Limits on short-range order in an alloy on the rectangular lattice

The infinite rectangular lattice consists of the integer points (x, y), with metric R² = x² + 2y². A fraction θ of the sites hold solute atoms (n = 1), and the rest host atoms (n = 0). Each symmetry class of pairs has a mean P = ⟨nᵢnⱼ⟩ and a Warren–Cowley parameter α = (P − θ²)/(θ − θ²).

class | R² | example | pairs per site
1 | 1 | (0,0) to (1,0) | 1
2 | 2 | (0,0) to (0,1) | 1
3 | 3 | (0,0) to (1,1) | 2
5 | 6 | (0,0) to (2,1) | 2

Bound α₅ from both sides, over all arrangements with (θ, α₁, α₂, α₃) = (1/3, −0.25, 0.25, −0.35), (1/4, 0.35, 0.7, 0.35), (1/5, 0.8, 0.25, 0.15), (1/2, 0.5, −0.1, −0.6), (1/4, −0.2, −0.05, 0.3), (1/2, −1, −0.7, 0.7), (1/4, −0.3, 0.15, −0.3), (2/5, −0.2, −0.1, −0.4) or (2/5, −0.4, 0, −0.3).

An inequality that holds in every state of a small cluster can be averaged over all the cluster's symmetry images. That makes it a linear constraint on the moments (θ, P₁, P₂, P₃, P₅) in any configuration, periodic or not. Below, a, b, c, … are the values on a cluster's sites, in order, and brackets give the classes of their pairs. Coexisting domains of periodic structures attain any weighted mean of their moments.

For (1/3, −0.25, 0.25, −0.35), P = (1 + 2α)/9.
Trivially P₁ ≥ 0, so α₁ ≥ −1/2. Let I be solute atoms only where x + 2y ≡ 0 mod 4 (4-site cell), with moments (1/4, 0, 0, 0, 1/4). Let II be solute atoms only where x ≡ 0 mod 2 (2-site cell), with moments (1/2, 0, 1/2, 0, 1/2). The mixture (2/3) I + (1/3) II attains it.
On the pair a (0,0), b (1,0) [in class 1], L₁ = ⟨b(1−a)⟩ = θ − P₁ ≥ 0.
P₁ = θ − L₁ ≤ 1/3, so α₁ ≤ 1. Let III be the pure host, with moments (0, 0, 0, 0, 0). Let IV be the pure solute, with moments (1, 1, 1, 1, 1). The mixture (2/3) III + (1/3) IV attains it.

Now fix α₁ = −0.25, so that P₁ = 1/18.
Trivially P₂ ≥ 0, so α₂ ≥ −1/2. Let V be solute atoms only where x + y ≡ 0 mod 2 (2-site cell), with moments (1/2, 0, 0, 1/2, 0). Let VI be solute atoms only where y ≡ 0 mod 2 (2-site cell), with moments (1/2, 1/2, 0, 0, 0). The mixture (2/3) I + (2/9) V + (1/9) VI attains it.
On (0,0), (0,1) [in class 2], L₂ = ⟨b(1−a)⟩ = θ − P₂ ≥ 0.
P₂ = θ − L₂ ≤ 1/3, so α₂ ≤ 1. The mixture (7/18) III + (5/9) II + (1/18) IV attains it.

Now fix α₂ = 0.25, so that P₁ = 1/18 and P₂ = 1/6.
Trivially P₃ ≥ 0, so α₃ ≥ −1/2. The mixture (1/9) III + (4/9) I + (1/3) II + (1/9) VI attains it.
On the right triangle a (0,0), b (1,0), c (0,1) [ab in class 1; ac in 2; bc in 3], the integer N = a+b−c has ⟨N⟩ = θ and ⟨N²⟩ = 3θ + 2P₁ − 2P₂ − 2P₃, so N(N−1) ≥ 0 gives L₃ = θ + P₁ − P₂ − P₃ ≥ 0.
P₃ = θ + P₁ − P₂ − L₃ ≤ 2/9, so α₃ ≤ 1/2. The mixture (7/18) III + (1/3) V + (2/9) II + (1/18) IV attains it.

Now fix α₃ = −0.35, so that P₁ = 1/18, P₂ = 1/6 and P₃ = 1/30.
Trivially P₅ ≥ 0, so α₅ ≥ −1/2. Let VII be solute atoms only where 2x + y ≡ 0 mod 4 (4-site cell), with moments (1/4, 0, 0, 0, 0). Let VIII be solute atoms only where x ≡ 0 mod 3 (3-site cell), with moments (1/3, 0, 1/3, 0, 0). Let IX be solute atoms only where x ≡ 0, 1 mod 4 (4-site cell), with moments (1/2, 1/4, 1/2, 1/4, 0). The mixture (16/45) VII + (7/15) VIII + (1/18) V + (1/45) IX + (1/10) VI attains it.
On (0,0), (1,0), (2,1) [ab in 1; bc in 3; ac in 5], (b+c−a)(b+c−a−1) ≥ 0 gives L₄ = θ − P₁ + P₃ − P₅ ≥ 0.
P₅ = θ − P₁ + P₃ − L₄ ≤ 14/45, so α₅ ≤ 9/10. Let X be solute atoms only where x + 2y ≡ 0, 1 mod 4 (4-site cell), with moments (1/2, 1/4, 0, 1/4, 1/2). The mixture (8/45) III + (14/45) I + (1/3) II + (2/15) X + (2/45) VI attains it. These bounds on α₅ span 93% of a lone pair's range, −1/2 to 1.

For (1/4, 0.35, 0.7, 0.35), P = (1 + 3α)/16, so P₁ = 41/320, P₂ = 31/160 and P₃ = 41/320.
On the sites of L₄, (a−b+c)(a−b+c−1) ≥ 0 gives L₅ = θ − P₁ − P₃ + P₅ ≥ 0.
P₅ = P₁ + P₃ + L₅ − θ ≥ 1/160, so α₅ ≥ −3/10. The mixture (81/160) III + (9/160) V + (3/8) IX + (9/160) VI + (1/160) IV attains it.
P₅ = θ − P₁ + P₃ − L₄ ≤ 1/4, so α₅ ≤ 1. The mixture (3/5) III + (3/16) II + (9/80) X + (1/10) IV attains it. These bounds on α₅ span 98% of a lone pair's range, −1/3 to 1.

For (1/5, 0.8, 0.25, 0.15), P = (1 + 4α)/25, so P₁ = 21/125, P₂ = 2/25 and P₃ = 8/125.
P₅ = P₁ + P₃ + L₅ − θ ≥ 4/125, so α₅ ≥ −1/20. The mixture (79/125) III + (2/125) V + (12/125) IX + (28/125) VI + (4/125) IV attains it.
P₅ = θ − P₁ + P₃ − L₄ ≤ 12/125, so α₅ ≤ 7/20. The mixture (82/125) III + (6/125) II + (4/125) X + (26/125) VI + (7/125) IV attains it. These bounds on α₅ span 32% of a lone pair's range, −1/4 to 1.

For (1/2, 0.5, −0.1, −0.6), P = (1 + α)/4, so P₁ = 3/8, P₂ = 9/40 and P₃ = 1/10.
On the sites of L₄, (a+b+c−1)(a+b+c−2) ≥ 0 gives L₆ = 1 − 3θ + P₁ + P₃ + P₅ ≥ 0.
P₅ = 3θ + L₆ − 1 − P₁ − P₃ ≥ 1/40, so α₅ ≥ −9/10. The mixture (1/20) II + (2/5) IX + (11/20) VI attains it.
P₅ = θ − P₁ + P₃ − L₄ ≤ 9/40, so α₅ ≤ −1/10. The mixture (1/10) III + (1/4) II + (11/20) VI + (1/10) IV attains it. These bounds on α₅ span 40% of a lone pair's range, −1 to 1. They rule out α₅ = 0.

For (1/4, −0.2, −0.05, 0.3), P = (1 + 3α)/16, so P₁ = 1/40, P₂ = 17/320 and P₃ = 19/160.
Trivially P₅ ≥ 0, so α₅ ≥ −1/3. The mixture (93/320) III + (33/80) VII + (3/320) VIII + (3/16) V + (1/10) IX attains it.
On the sites of L₄, (a+b−c)(a+b−c−1) ≥ 0 gives L₇ = θ + P₁ − P₃ − P₅ ≥ 0.
P₅ = θ + P₁ − P₃ − L₇ ≤ 5/32, so α₅ ≤ 1/2. The mixture (63/160) III + (17/80) I + (3/16) V + (17/160) II + (1/10) X attains it. These bounds on α₅ span 63% of a lone pair's range, −1/3 to 1.

For (1/2, −1, −0.7, 0.7), P = (1 + α)/4, so P₁ = 0, P₂ = 3/40 and P₃ = 17/40.
P₅ = 3θ + L₆ − 1 − P₁ − P₃ ≥ 3/40, so α₅ ≥ −7/10. The mixture (17/20) V + (3/20) II attains it.
P₅ = θ + P₁ − P₃ − L₇ ≤ 3/40, so α₅ ≤ −7/10. The mixture (17/20) V + (3/20) II attains it. That forces α₅ = −7/10.

For (1/4, −0.3, 0.15, −0.3), P = (1 + 3α)/16, so P₁ = 1/160, P₂ = 29/320 and P₃ = 1/160.
Trivially P₅ ≥ 0, so α₅ ≥ −1/3. The mixture (33/320) III + (51/80) VII + (15/64) VIII + (1/40) IX attains it.
P₅ = θ − P₁ + P₃ − L₄ ≤ 1/4, so α₅ ≤ 1. The mixture (33/160) III + (47/80) I + (29/160) II + (1/40) X attains it. These bounds on α₅ span 100% of a lone pair's range, −1/3 to 1.

For (2/5, −0.2, −0.1, −0.4), P = (4 + 6α)/25, so P₁ = 14/125, P₂ = 17/125 and P₃ = 8/125.
On the parallelogram a (−1,0), b (0,0), c (0,1), d (1,1) [ab, cd in 1; bc in 2; ac, bd in 3; ad in 5], N = a+b+c+d has ⟨N⟩ = 4θ and ⟨N²⟩ = 4θ + 4P₁ + 2P₂ + 4P₃ + 2P₅, so (N−1)(N−2) ≥ 0 gives L₈ = 1 − 4θ + 2P₁ + P₂ + 2P₃ + P₅ ≥ 0.
P₅ = 4θ + L₈ − 1 − 2P₁ − P₂ − 2P₃ ≥ 14/125, so α₅ ≥ −1/5. The mixture (44/125) VII + (9/125) VIII + (16/125) V + (28/125) II + (28/125) VI attains it.
P₅ = θ − P₁ + P₃ − L₄ ≤ 44/125, so α₅ ≤ 4/5. The mixture (3/125) III + (44/125) I + (34/125) II + (32/125) X + (12/125) VI attains it. These bounds on α₅ span 60% of a lone pair's range, −2/3 to 1.

For (2/5, −0.4, 0, −0.3), P = (4 + 6α)/25, so P₁ = 8/125, P₂ = 4/25 and P₃ = 11/125.
P₅ = 4θ + L₈ − 1 − 2P₁ − P₂ − 2P₃ ≥ 17/125, so α₅ ≥ −1/10. The mixture (44/125) VII + (9/125) VIII + (22/125) V + (34/125) II + (16/125) VI attains it.
P₅ = θ + P₁ − P₃ − L₇ ≤ 47/125, so α₅ ≤ 9/10. The mixture (3/125) III + (44/125) I + (6/125) V + (8/25) II + (32/125) X attains it. These bounds on α₅ span 60% of a lone pair's range, −2/3 to 1.

The searches whose results were kept took under 0.01 s, with candidate clusters and inequalities already listed.